22 strictly correlated electrons in a dome-shaped cloud

In continuous three-dimensional space, 22 electrons have a density ρ ∝ √(1 − r²/4) for r < 2. Pairs at distance d repel with w = 1/d. V is the least mean repulsion of any plan, a joint distribution of the 22 positions with density ρ.

Bounds on V and on integrals are rounded outwards (lower ones down, upper ones up), and percentages come from the printed numbers unless stated otherwise. The tangent's constant term is rounded down.

For a closed-form bound, project each position stereographically to a unit vector X in four dimensions, with r = 1.3 on the equator. Then 1/d = cc′/|X − X′| for c² = 2.6/(1.69 + r²). By its tangent in |X − X′|² near 1.45², 1/|X − X′| is at least 0.7064 + 0.328 X·X′. The pair sums are squares of Σc and ΣcX less self-terms, and a mean square is at least the squared mean. With ∫ρc ≥ 19.04, ∫ρc² ≤ 16.85 and |∫ρcX| ≥ 0.78, this gives V ≥ ½[0.7064(19.04² − 16.85) + 0.328(0.78² − 16.85)] ≥ 119.

Upper bounds. The mean number N(r) within r is 1, 2, … at r = 0.604, 0.766, 0.881, 0.975, 1.06, 1.13, 1.19, 1.25, 1.31, 1.36, 1.41, 1.46, 1.51, 1.56, 1.61, 1.65, 1.70, 1.75, 1.80, 1.85, 1.91. Cut ρ into 2200 thin shells of equal weight, deal them into 100 equally likely configurations, optimize each one's angles and rotate it at random. Placing electrons at N(r) = t, 1 + t, 2 + t, … for 0 < t < 1 gives V ≤ 132.588, the zigzag t, 2 − t, 2 + t, 4 − t, 4 + t, … gives 132.542, and annealing the deal gives 132.494 (15 s).

Lower bounds. Suppose w ≥ g = u(r) + u(r′) + Σ_{l≤L} K_l(r, r′) P_l(cos θ) at all radii and mutual angles θ, where each kernel K_l is positive semidefinite. Summed over all pairs and self-pairs, its term is a sum of squared multipole moments, which average at least those of ρ (zero for l > 0). So V ≥ 21∫ρu + ½∬ρρK₀ − ½Σ∫ρK_l(r, r). A semidefinite program finds g in 22 radial splines, and interval arithmetic checks it everywhere, lowering it slightly where needed. Gaps to the best plan are relative to its repulsion:
L | unknowns | V ≥ | gap | time | g at r = r′ = 1.4
0 | 253 | 89.254 | 33% | 5 s | 0.357
1 | 506 | 119.570 | 9.8% | 7 s | 0.505 + 0.240 cos θ
2 | 759 | 126.914 | 4.2% | 7 s | 0.553 + 0.311 cos θ + 0.116 P₂
3 | 1012 | 130.732 | 1.3% | 8 s | 0.587 + 0.373 cos θ + 0.193 P₂ + 0.079 P₃
4 | 1265 | 131.903 | 0.45% | 14 s | 0.603 + 0.406 cos θ + 0.239 P₂ + 0.118 P₃ + 0.039 P₄
6 | 1771 | 132.386 | 0.082% | 15 s | 0.620 + 0.441 cos θ + 0.287 P₂ + 0.166 P₃ + 0.082 P₄ + 0.031 P₅ + 0.006 P₆
8 | 2277 | 132.387 | 0.081% | 31 s | 0.620 + 0.441 cos θ + 0.287 P₂ + 0.167 P₃ + 0.082 P₄ + 0.031 P₅ + 0.007 P₆
Terms of g under 0.0005 in size are left out.

So 132.387 ≤ V ≤ 132.494. What follows is uncertified. In the best plan, multipole fluctuations account for 3% of the unrounded gap (l = 2), 5% (l = 3), 8% (l = 4), 4% (l = 5) and 4% (l = 6). The rest is any other l, w − g on the plan's pairs, and discretization.

The bound's derivative approximates the Kantorovich potential v = δV/δρ; a trap −v would balance the repulsion. The last three columns are averages over the best plan, for an electron at r and for the count within r:
r | N(r) | ρ | v − v(1.9) | r² × outward force | distance to nearest neighbour | count's variance
0.35 | 0.20 | 1.1 | 6.01 | 0.20 | 1.1 | 0.2
0.51 | 0.61 | 1.1 | 5.71 | 0.59 | 1.0 | 0.2
0.87 | 2.89 | 1.0 | 4.64 | 2.78 | 1.1 | 0.9
1.1 | 5.62 | 0.93 | 3.71 | 5.34 | 1.1 | 1.1
1.2 | 7.13 | 0.89 | 3.26 | 6.67 | 1.1 | 1.2
1.4 | 10.72 | 0.80 | 2.30 | 9.44 | 1.1 | 0.5
1.5 | 12.75 | 0.74 | 1.82 | 10.77 | 1.1 | 0.8
1.6 | 14.87 | 0.67 | 1.35 | 12.10 | 1.1 | 2.0
1.7 | 17.02 | 0.59 | 0.884 | 13.21 | 1.2 | 1.6
1.8 | 19.09 | 0.49 | 0.436 | 14.19 | 1.2 | 1.5
1.9 | 20.90 | 0.35 | 0 | 15.09 | 1.2 | 1.2

How closely the rounded series for g follow w at r = r′ = 1.4 (rounded and not yet lowered, they can slightly exceed it):
θ | w | L = 1 | L = 2 | L = 4 | L = 8
15° | 2.736 | 0.737 | 0.958 | 1.332 | 1.514
30° | 1.380 | 0.713 | 0.895 | 1.143 | 1.228
45° | 0.933 | 0.675 | 0.802 | 0.913 | 0.928
60° | 0.714 | 0.625 | 0.694 | 0.713 | 0.713
75° | 0.587 | 0.567 | 0.587 | 0.577 | 0.585
90° | 0.505 | 0.505 | 0.495 | 0.498 | 0.505
105° | 0.450 | 0.443 | 0.426 | 0.449 | 0.450
120° | 0.412 | 0.385 | 0.383 | 0.410 | 0.412
150° | 0.370 | 0.297 | 0.356 | 0.363 | 0.369
180° | 0.357 | 0.265 | 0.358 | 0.357 | 0.357

Each program's dual is a relaxed pair distribution. In any plan 22 + 2⟨Σ_{i<j} P_l(cos θ)⟩ is a mean square, but these distributions need to keep it nonnegative only for l ≤ L:
l | L = 1 | L = 2 | L = 4 | L = 8 | plan
1 | 0.3 | 0.04 | 0.04 | 0.04 | 0.03
2 | −205 | 1.2 | 0.2 | 0.2 | 0.2
3 | 54 | −208 | 3 | 2.4 | 3
4 | 186 | 177 | 1.7 | 5 | 2.9
5 | −16 | 17 | −98 | 1.1 | 1.5
6 | −108 | 154 | 145 | 1.3 | 2.3